The head of the 2 ← 0 band of ¹⁰⁹Ag⁶⁵Cu

For the ¹Σ⁺ state of ¹⁰⁹Ag⁶⁵Cu, let ρ = r/(2.415 Å) > 0 be the scaled bond length and z = 1 − 1/ρ. At rotational quantum number J, in cm⁻¹,

H_J = 0.07106(−d²/dρ² + J(J + 1)/ρ²) + V, V = 156800z² − 223000z³ − 65000z⁴ − 905000z⁵ + 11000000z⁶.

The constant B = 0.07106 belongs to the reduced mass 40.677 u. V was fitted to CCSD(T)/def2-TZVPP energies from 2.21 to 2.78 Å (rms error 0.8 cm⁻¹ about its unrounded minimum) and made to keep a single well outside that range; the rounded numbers define H_J.

Its eigenvalues are E(v, J), v = 0, 1, …. The R branch has lines R(J) = E(2, J + 1) − E(0, J). Find a J at which they stop rising and turn back, and prove it. All claims are about this model, not about experiment.

Bounds, including derived ones, are rounded outwards (lower ones down, upper ones up). Widths come from the rounded bounds, not all of which are printed.

An uncertified grid solution has rotational constants B₀ = 0.0708853 and B₂ = 0.0701801. With m = J + 1 the lines are then near 417.32 + 0.1410654m − 0.0007052m², highest at J ≈ 99.0. The centrifugal term −4Dm³, with D = 0.07106²/156800 = 3.22×10⁻⁸, moves this to 96.4, and the grid's own lines peak at J = 96. A proof needs opposite signs for

R(96) − R(95) = E(2, 97) − E(2, 96) − E(0, 96) + E(0, 95),
R(97) − R(96) = E(2, 98) − E(2, 97) − E(0, 97) + E(0, 96).

Upper bounds alone decide neither. Sharp lower bounds up to v = 2 need a rough one on v = 3. Sturm's theorem gives V ≥ 119900z² on z < 1. This Kratzer potential has the exact levels 119900·(1 − g/n²), with g = 119900/0.07106 = 1687306.50 and n = v + ½ + √(g + (J + ½)²). Hence E(3, 95) ≥ 1282.9 (n = 1305.969482), E(3, 96) ≥ 1296.3 (n = 1306.043186), E(3, 97) ≥ 1309.8 (n = 1306.117654) and E(3, 98) ≥ 1323.5 (n = 1306.192885).

At J = 97, the 3 functions ρ^(1462.6 + k) exp(−1450ρ), k = 0, 1, 2, have Ritz values θ = 776.289, 982.473, 1187.061, rounded up. The residuals (H − θᵢ)φᵢ of the Ritz vectors have the Gram matrix

G ≈ [12.33, −4.968, 1.004; −4.968, 49.07, −17.47; 1.004, −17.47, 120.5].

The distances to 1309.8 are d = 533.5, 327.3, 122.7. Lehmann's lower bounds are the eigenvalues of the matrix form of Temple's formula,

θᵢδᵢⱼ − Gᵢⱼ/√(dᵢdⱼ) ≈ [776.266, 0.012, −0.004; 0.012, 982.323, 0.087; −0.004, 0.087, 1186.078],

namely E(0, 97) ≥ 776.265, E(1, 97) ≥ 982.322 and E(2, 97) ≥ 1186.078.

The table's first two rows take their upper bounds from ρ^1462.6 to ρ^1464.6, times exp(−1450ρ), and each later row adds one power at either end. Widths of enclosures are relative to 2B = 0.14212, the spacing of lines near the band's origin. Bounds that are not printed are kept to 7 decimals. Lehmann's times leave out optimizing the Kratzer potential and the exponents.

lower bounds | width of E(0, 97) | width of E(2, 97) | R(96) − R(95) | R(97) − R(96) | time
Kratzer | 9210% | 41500% | [−73, 73] | [−73, 73] | 200 ms
Lehmann, 3 functions | 17% | 692% | [−1.1, 1.1] | [−1.1, 1.1] | 30 ms
Lehmann, 5 functions | 0.010% | 668% | [−1.0, 1.0] | [−1.0, 1.0] | 30 ms
Lehmann, 7 functions | 0.00035% | 0.91% | [−0.0007, 0.0020] | [−0.0022, 0.0005] | 30 ms
Lehmann, 9 functions | 7.0×10⁻⁵% | 0.0096% | [0.000654, 0.000680] | [−0.000858, −0.000827] | 30 ms
Lehmann, 11 functions | 7.0×10⁻⁵% | 0.00070% | [0.0006665, 0.0006687] | [−0.0008423, −0.0008402] | 40 ms

Both signs are first decided with 9 functions. The last row gives

J | E(0, J) | E(2, J + 1) | R(J)
95 | [749.1403583, 749.1403584] | [1173.3708348, 1173.3708358] | [424.2304764, 424.2304775]
96 | [762.6358454, 762.6358455] | [1186.8669895, 1186.8669905] | [424.2311440, 424.2311451]
97 | [776.2694806, 776.2694807] | [1200.4997835, 1200.4997844] | [424.2303028, 424.2303038]

So the R branch of ¹⁰⁹Ag⁶⁵Cu turns back at J = 96, about 6.91 cm⁻¹ above the band's origin. The rigid estimate 99.0 is 3 lines too late, and the corrected one, 96.4, names the right line.

Gaps and ratios use the printed bounds unless stated. Intermediate decimals and uncertified values are each rounded from full precision, but the formula for the lines and both estimates of J use the printed constants.